A Landau-level droplet of twelve bosons at L = 16 with Coulomb repulsion: bounds from smaller clusters

Twelve bosons in the plane are restricted to one Landau level, with orbitals of angular momentum 0, 1, 2, … and total angular momentum L = 16, which leaves 224 states. A pair of relative angular momentum m (even) has the energy V_m = (2m − 1)!!/(2m)!!, which is 1/r in the lowest level, scaled. Bound the least interaction energy E.

After allowing for any numerical error, bounds are rounded outwards (lower ones down, upper ones up), the certificate's constant down, and the first term of each S(x) up. Gaps come from the printed numbers.

The energy is Σ V_m n_m, where n_m ≥ 0 is the mean number of pairs with that m, so conditions on the n_m bound it from below. The m of the 66 pairs sum to 12/2 times the part of L that isn't in the centre of mass, so Σ m n_m ≤ 12·16/2 = 96, a mean m ≤ 16/11. The optimum, on the convex hull of V_m, is n₀ = 18 and n₂ = 48, with V₀ = 1 and V₂ = 3/8, so E ≥ 18·1 + 48·(3/8) → 36.00.

The guiding-centre structure factor at wave number √x is a mean square. Averaged over directions, that says S(x) = 6 exp(x/2) + Σ n_m L_m(x) ≥ 0, with Laguerre's L_m. With the first term rounded up, that optimum has S(1.5) ≈ 12.71 + 18·1.000 + 48·(−0.875) ≈ −11.3. Imposing it at 19 points up to x = 5 gives 38.40, at n₀ ≈ 22.59, n₂ ≈ 38.82 and n₄ ≈ 4.59 (rounded afterwards). The rounded certificate is V_m ≥ 0.787 − 0.113 m + 0.213 L_m(1.5) for m = 0, 2, …, 16, so E ≥ 66·0.787 − 0.113·96 − 0.213·12.71 ≥ 38.38. The unrounded certificate, which isn't printed, proves the stronger 38.40.

Clusters give another bound. Let e_k(M) be the least energy of k particles with angular momentum M. Any k of the twelve have the same energy per pair as the whole, and a mean internal M ≤ 16(k − 1)/11, so the lower convex hull of e_k over all M ≤ 16 bounds that energy. Only M near the mean are listed, but the hull also takes in the others, bounded by diagonalization or by the hull for k − 1.
k = 3, mean M ≤ 32/11: for M = 0 to 7, e₃ ≥ 3, 3, 2.0625, 1.5937, 1.5937, 1.5395, 0.9897, 0.9897. The one internal state at M = 0 has 3 V₀. The one internal state at M = 3 has (3 V₀ + 9 V₂)/4. The hull rests on M = 0 and 3, so E ≥ (66/3)·[(1/33)·3 + (32/33)·1.5937] ≥ 35.99.
k = 4, mean M ≤ 48/11: for M = 0 to 9, e₄ ≥ 6, 5.9999, 4.7499, 4.1249, 3.4999, 3.4999, 2.9901, 2.8753, 2.4446, 2.4446. The hull rests on M = 4 and 8, so E ≥ (66/6)·[(10/11)·3.4999 + (1/11)·2.4446] ≥ 37.44.
k = 5, mean M ≤ 64/11: for M = 1 to 10, e₅ ≥ 9.9999, 8.4374, 7.6562, 6.8749, 6.0937, 6.0172, 5.738, 5.028, 4.8664, 4.5121. The hull rests on M = 5 and 8, so E ≥ (66/10)·[(8/11)·6.0937 + (3/11)·5.028] ≥ 38.30.
k = 6, mean M ≤ 80/11: for M = 3 to 12, e₆ ≥ 12.1874, 11.2499, 10.3124, 9.3749, 9.3749, 8.6885, 8.2104, 7.7166, 7.596, 7.0676. The hull rests on M = 6 and 10, so E ≥ (66/15)·[(15/22)·9.3749 + (7/22)·7.7166] ≥ 38.92.
k = 7, mean M ≤ 96/11: for M = 4 to 13, e₇ ≥ 16.6249, 15.5312, 14.4374, 13.3437, 13.3437, 12.7041, 11.9225, 11.4976, 10.9796, 10.8929. The hull rests on M = 7 and 10, so E ≥ (66/21)·[(14/33)·13.3437 + (19/33)·11.9225] ≥ 39.36.
k = 8, mean M ≤ 112/11: for M = 6 to 15, e₈ ≥ 20.4999, 19.2499, 17.9999, 17.9999, 17.2333, 16.4379, 15.8266, 15.4703, 14.7701, 14.5257. The hull rests on M = 8 and 12, so E ≥ (66/28)·[(5/11)·17.9999 + (6/11)·15.8266] ≥ 39.63.

From above, the best single configuration, in the orbitals 1¹¹ 5¹ (exponents are occupations), has n₀, n₂, …, n₁₄ ≈ 29.56, 30.94, 3.44, 2.06, 0, 0, 0, 0 and, from all its unrounded n_m, E ≤ 42.57. Diagonalization gives 26.02, 34.41, 3.17, 2.35, 0.05, 0.0003, 1×10⁻⁶, 2×10⁻⁹ and E ≤ 40.34.
bound | largest matrix | E ≥ | gap/40.34 | time
pairs | 1 | 36.00 | 11% | –
pairs and S(x) | 1 | 38.40 | 4.8% | 3 ms
k = 3 | 8 | 35.99 | 11% | 6 ms
k = 4 | 23 | 37.44 | 7.2% | 8 ms
k = 5 | 30 | 38.30 | 5.1% | 8 ms
k = 6 | 136 | 38.92 | 3.5% | 20 ms
k = 7 | 82 | 39.36 | 2.4% | 10 ms
k = 8 | 186 | 39.63 | 1.8% | 20 ms

For L = 13 to 18, the best of these methods, rerun at each L, put E in [42.07, 43.51], [41.26, 42.59], [40.44, 41.24], [39.63, 40.34], [38.81, 39.66], [38.00, 38.77]. So it falls strictly on reaching L = 15, 16 and 18, where the lowest state can't be a centre-of-mass excitation.